Weighted clusters for the spin-1 Heisenberg model on the anisotropic kagome lattice, J = (0.5, 1)

Spins 1 sit on the infinite anisotropic kagome lattice. Its 2D cell has three sites (A, B1, B2), and B1(0,1) is B1 shifted by (0,1) cells. Each cell's six bonds form two symmetry classes:
class 1, J₁ = 0.5: A–B1, A–B1(0,1), A–B2, A–B2(−1,1) (making a connected net)
class 2, J₂ = 1: B1–B2, B1–B2(−1,0) (making chains)
H = Σ J Sᵢ·Sⱼ counts each bond once, with ħ = 1. Bound the ground-state energy per site, e.

Bounds are rounded outwards (lower ones down, upper ones up). Unless stated otherwise, gaps and percentages come from the printed numbers.

Let c₁, c₂ be the means of ⟨S·S⟩ over each class. Then e = (2/3)c₁ + (2/3)c₂. Adding angular momenta shows 2c₂ ≥ −3 on a two-arm star (B1, B2, B2(−1,0)) and 2c₁ + c₂ ≥ −3 on a triangle (A, B1, B2). Multiplying by 1/6 and 1/3 and summing gives e ≥ −1.5000.

Any state bounds e from above. These repeat a unit along the given cell vectors, perhaps with commuting or disjoint gates on top, so that interval arithmetic can evaluate them on the infinite lattice.
optimized unit | repeated by | e ≤
three unentangled spins | (1,0) (0,1) | −0.75 + 10⁻⁶
three spins with 6 commuting gates exp(−iθSᶻSᶻ), one a bond, in local axes | (1,0) (0,1) | −0.9466
one 9-site cluster | (1,1) (1,−2) | −0.9509
one 9-site cluster joined by three 3-site gates | (1,2) (1,−1) | −1.0113

For Anderson's cluster bound, spread one cell's total couplings, 2 for c₁ and 2 for c₂, over the matching terms in a cluster, to make an operator W. Averaged over its symmetry copies, ⟨W⟩ = 3e in the ground state, so e ≥ λ/3 for its lowest eigenvalue λ. The weights can be tuned, and other terms added with weights that cancel over equivalent places, since neither changes that average. These are six of 46 clusters tried with tuned weights, each the best trade-off of bound and simplicity in its size range, except V, picked as a weaker contrast:
I, a class-1 bond with two of its five neighbours: A, B1, B2, B2(−1,0)
II, B1 with its four neighbours: B1, A, A(0,−1), B2, B2(−1,0)
III, a triangle with four of its six neighbours: A, B1, B2, A(0,−1), A(1,−1), B1(1,0), B2(−1,0)
IV, a class-1 bond with its five neighbours and one further site: A, B1, B2, B2(−1,1), B1(0,1), B2(−1,0), A(0,−1), B1(−1,0)
V, a hexagon with two of its six neighbours: A, B2, B1(1,0), A(1,0), B2(0,1), B1(0,1), A(0,1), A(1,−1)
VI, B1 with its four neighbours and four further sites: B1, A, A(0,−1), B2, B2(−1,0), A(−1,0), A(1,−1), B1(1,0), B1(−1,0)

The table has certified lower bounds on e, with the number of free weights in brackets. The gap is from a row's best bound to the best trial state's energy, relative to that energy's magnitude, 1.0113.
cluster | sites | bonds by class | equal weights | tuned weights | added pair terms | added four-site terms | gap | seconds
I | 4 | 2+2 | −1.3334 | −1.2529 (2) | −1.2122 (4) | none free | 20% | <0.1
II | 5 | 4+2 | −1.2155 | −1.1258 (1) | −1.1066 (2) | none free | 9.4% | 0.1
III | 7 | 6+3 | −1.1505 | −1.1018 (3) | −1.0953 (8) | −1.0938 (14) | 8.2% | 0.6
IV | 8 | 6+4 | −1.2316 | −1.1216 (8) | −1.1015 (28) | −1.0991 (49) | 8.7% | 10
V | 8 | 8+2 | −1.5499 | −1.3334 (1) | −1.3334 (2) | none free | 32% | 0.7
VI | 9 | 8+4 | −1.1280 | −1.0798 (4) | −1.0682 (18) | not run | 5.6% | 4
On VI, tuned weights close 41% of the gap from −1.1280 and added pair terms 9.9%. The 7 sites of III beat the 8 of V by 0.2396.

Number the sites of VI from 1 to 9. Each row's terms share its weight evenly.
for | terms | equal weight | mean in a ground state of that W | tuned weight
c₁ | 1–2, 1–3 | 0.5 | −0.382 | 0.742
c₁ | 2–4, 3–5 | 0.5 | −0.328 | 0.69
c₁ | 4–7, 5–6 | 0.5 | −0.109 | 0.36
c₁ | 6–9, 7–8 | 0.5 | −1.067 | 0.208
c₂ | 1–4, 1–5 | 1 | −1.197 | 1.387
c₂ | 4–8, 5–9 | 1 | −1.243 | 0.613
Equal weights let c₁ be −1.067 on 6–9 but −0.109 on the equivalent 4–7. Tuning gives these two terms the weights 0.10 and 0.18, and both means become −0.433 in a mixture of the tuned W's lowest states. For total Sᶻ = 0, 1, 2, 3, 4, W's lowest levels are −3.2393, −3.2393, −3.2393, −3.2321, −3.2154, and no other sector goes below the least of them. With these rounded weights, interval Cholesky factorization proves W ≥ −3.2394, so e ≥ −1.0798.

That optimum still tells apart operators that the lattice makes equivalent. Added terms equalize the sets (a), (b) and (c) in turn, each the best of up to four tried, using five of the 14 further free weights.
set | added terms | mean just before its turn | weight
(a) | S·S on 2–9, 3–8 | −0.815 | −0.024
(a) | S·S on 4–6, 5–7 | −0.072 | 0.024
(b) | (S·S)² on 1–2, 1–3 | 1.325 | −0.028
(b) | (S·S)² on 2–4, 3–5 | 1.306 | −0.029
(b) | (S·S)² on 4–7, 5–6 | 1.415 | 0.142
(b) | (S·S)² on 6–9, 7–8 | 1.093 | −0.085
(c) | (S·S)² on 2–9, 3–8 | 1.329 | −0.019
(c) | (S·S)² on 4–6, 5–7 | 1.506 | 0.019
The six earlier weights are now 0.68, 0.663, 0.47, 0.187, 1.367, 0.633. With this rounding, W ≥ −3.2090, so e ≥ −1.0697, a gain of 0.0101. With unrounded weights, the three steps bring 25%, 69% and 6% of the gain. The table's −1.0682 comes from a separate certificate, with all 18 free weights tuned to seven decimals.

The best lower bound is the table's entry for VI with added pair terms, whose certificate isn't printed. So −1.0682 ≤ e ≤ −1.0113, which is 0.2613 to 0.3182 below the unentangled state's −0.75. Diagonalizing 12 sites with periods (2,0) (1,−2) gives an uncertified −1.0878, which the lower bound rules out for the infinite lattice.
uncertified mean | optimum of cluster VI | best trial state | difference × coefficient in e
c₁ | −0.3928 | −0.3195 | 0.0489
c₂ | −1.2094 | −1.1975 | 0.0079
The last column adds up to 0.0568, which differs from cluster VI's gap of 0.0569 owing to rounding.

Retuning cluster III, without added terms, at other values of J₁ gives these bounds, beside its uncertified means:
J₁ | e ≥ | c₁ | c₂
−0.1 | −1.0030 | 0.04 | −1.50
0.1 | −1.0032 | −0.05 | −1.50
0.3 | −1.0314 | −0.17 | −1.44
0.7 | −1.2512 | −0.71 | −0.89
0.9 | −1.4687 | −0.94 | −0.52
1.3 | −2.0558 | −1.23 | 0.10
Used as a trial state at another J₁, the original ground state has energy e + ((4/3)c₁)(J₁ − 0.5), which can't be below that row's bound. Since e ≤ −1.0113, J₁ = 0.9 gives c₁ ≥ (−1.4687 + 1.0113)/(8/15) ≥ −0.858 and J₁ = 0.1 gives c₁ ≤ (−1.0032 + 1.0113)/(−8/15) ≤ −0.015.